The vertical singlet–triplet gap of uracil, by partitioning

Uracil, C₄H₄N₂O₂, is the planar ring NH–C(O)–NH–C(O)–CH–CH, numbered 1 to 6 in that order, with O7 on C2 and O8 on C4. The ring atoms lie on a circle in the yz plane, with z pointing from its centre to N1 and numbers increasing from +z towards +y, and outside bonds are radial. It has N1–C2 = 1.39, C2–N3 = 1.39, N3–C4 = 1.40, C4–C5 = 1.47, C5–C6 = 1.36, C6–N1 = 1.37, C2–O7 = 1.22, C4–O8 = 1.22, N–H = 1.01 and C–H = 1.09 Å. Ĥ is the Coulomb Hamiltonian of 10 π electrons (48 more are frozen) in 8 orbitals: π₁² π₂² π₃² π₄² π₅² of Hartree–Fock (RHF) in cc-pVDZ, and the 3 virtual π combinations closest to the STO-3G space. Its rounded integrals define a finite-basis problem, not the continuum one. Energies are in mEh, with totals counted from E(RHF) = −412.495 Eh. The Fock levels are π₁ −660 (25% on C2), π₂ −562 (30% on O8), π₃ −518 (25% on O7), π₄ −424 (44% on N3), π₅ −358 (44% on C5), π₆ 184 (41% on C6), π₇ 247 (48% on C2) and π₈ 386 (28% on C4). Percentages are uncertified weights of orbitals on atoms and, below, of vectors in excitations i → a of the RHF determinant (only the largest are listed). The active orbitals are then relaxed to minimize the mean energy of the two states below (CASSCF), and keep their names.

Bound G = E(triplet) − E(singlet) between the lowest states of each spin in these orbitals (labels in Cs), from growing sets of perturbatively selected configurations. Bounds are rounded outwards. Widths are taken from the printed bounds; other table entries, intermediate steps and diagnostics use unrounded values.

As an exception, the bounds on G come from the printed bounds on the two energies. The Ritz bound U is rounded up.

Each set starts from the heaviest configuration in its spin's lowest state, as found by an untimed diagonalization. The kept configurations give a Ritz bound U, with residual r. Replacing Ĥ's block among the others by anything smaller gives a lower bound, as a small Schur complement. Two choices are a flat floor q, and a scaled diagonal U + κ(D − U), with D each configuration's mean energy. The best q and κ are found from that whole block, and proved by Cholesky factorizations. For small r, the scaled bound is usually about U − e₂/κ, where e₂ = Σr²/(D − U) is the second-order correction.

The singlet (1176 ¹A′ states) starts from RHF's occupations. Its largest second-order terms are 6.81 (π₅² → π₆²), 3.10 (π₄² → π₇²) and 2.39 (π₂ π₄ → π₇ π₈). With a residual norm of 269.31 and q = 198, the flat bound is 101.11 − √(96.89² + 269.31²) ≈ −185.1.
kept | ms | U | ‖r‖ | q | flat bound | e₂ | κ | scaled bound | state that limits κ
1 | 840 | 4.3 | 269 | 198 | −185.1 | 64.7 | 0.33 | −135.8 | 17% π₄ → π₆
6 | 910 | −8.7 | 254 | 204 | −179.6 | 53.2 | 0.36 | −126.1 | 16% π₄ π₅ → π₆²
23 | 880 | −31.1 | 215 | 219 | −166.2 | 35.9 | 0.40 | −113.3 | 17% π₄ π₅ → π₆²
81 | 770 | −64.4 | 119 | 381 | −102.5 | 8.94 | 0.51 | −84.0 | 5.1% π₄² π₅ → π₆² π₇
224 | 1100 | −72.7 | 65.0 | 581 | −80.2 | 1.93 | 0.57 | −76.5 | 3.6% π₄² π₅ → π₆² π₇
530 | 1600 | −74.61 | 30.5 | 748 | −75.88 | 0.400 | 0.68 | −75.24 | 3.3% π₃² π₄ → π₆ π₈²
With 224 kept, the scaled bound is 1.5 under the uncertified −75.046, and the flat one 5.2. Plain U − e₂ is no bound: with 1 kept it gives −60.4, above that −75.046.

The triplet (1512 ³A′ states) starts from π₅ → π₆. Left outside is a state that is 57% π₄ → π₆, too low for a useful κ. With a residual norm of 274.89 and q = 178, the flat bound is 182.93 − √(4.93² + 274.89²) ≈ −92.1.
kept | ms | U | ‖r‖ | q | flat bound | e₂ | κ | scaled bound | state that limits κ
1 | 840 | 187.9 | 275 | 178 | −92.1 | – | – | – | 57% π₄ → π₆
6 | 1900 | 142.0 | 253 | 296 | −46.8 | 60.3 | 0.30 | 4.3 | 14% π₄ π₅ → π₆²
33 | 1900 | 120.5 | 222 | 308 | −34.8 | 41.1 | 0.35 | 22.7 | 18% π₂ → π₆
103 | 1500 | 92.3 | 155 | 345 | 7.5 | 17.8 | 0.47 | 54.3 | 20% π₄ π₅ → π₆ π₇
281 | 1800 | 75.9 | 86.6 | 719 | 62.5 | 4.32 | 0.59 | 67.7 | 6.2% π₂ π₄ → π₇²
683 | 3700 | 71.7 | 39.3 | 890 | 69.5 | 0.726 | 0.66 | 70.4 | 5.2% π₁ π₂ π₃ π₅ → π₆² π₇ π₈
With 281 kept, the scaled bound is 3.2 under the uncertified 70.857, and the flat one 8.4. Plain U − e₂ is no bound: with 6 kept it gives 81.7, above that 70.857. Ignoring the signs outside the kept 281, as Gershgorin's discs do, would cut κ from 0.59 to −1.11.

Row by row, with the better lower bound, G lies in [−96.4, 323.7], [13.0, 268.1], [53.8, 233.8], [118.7, 176.3], [140.4, 152.4] and [145.01, 146.94]. The last is [3.945, 3.999] eV, with a width of 1.3% of the uncertified |G| = 145.9 mEh. In this space the singlet is lower, as row 2 is the first to show.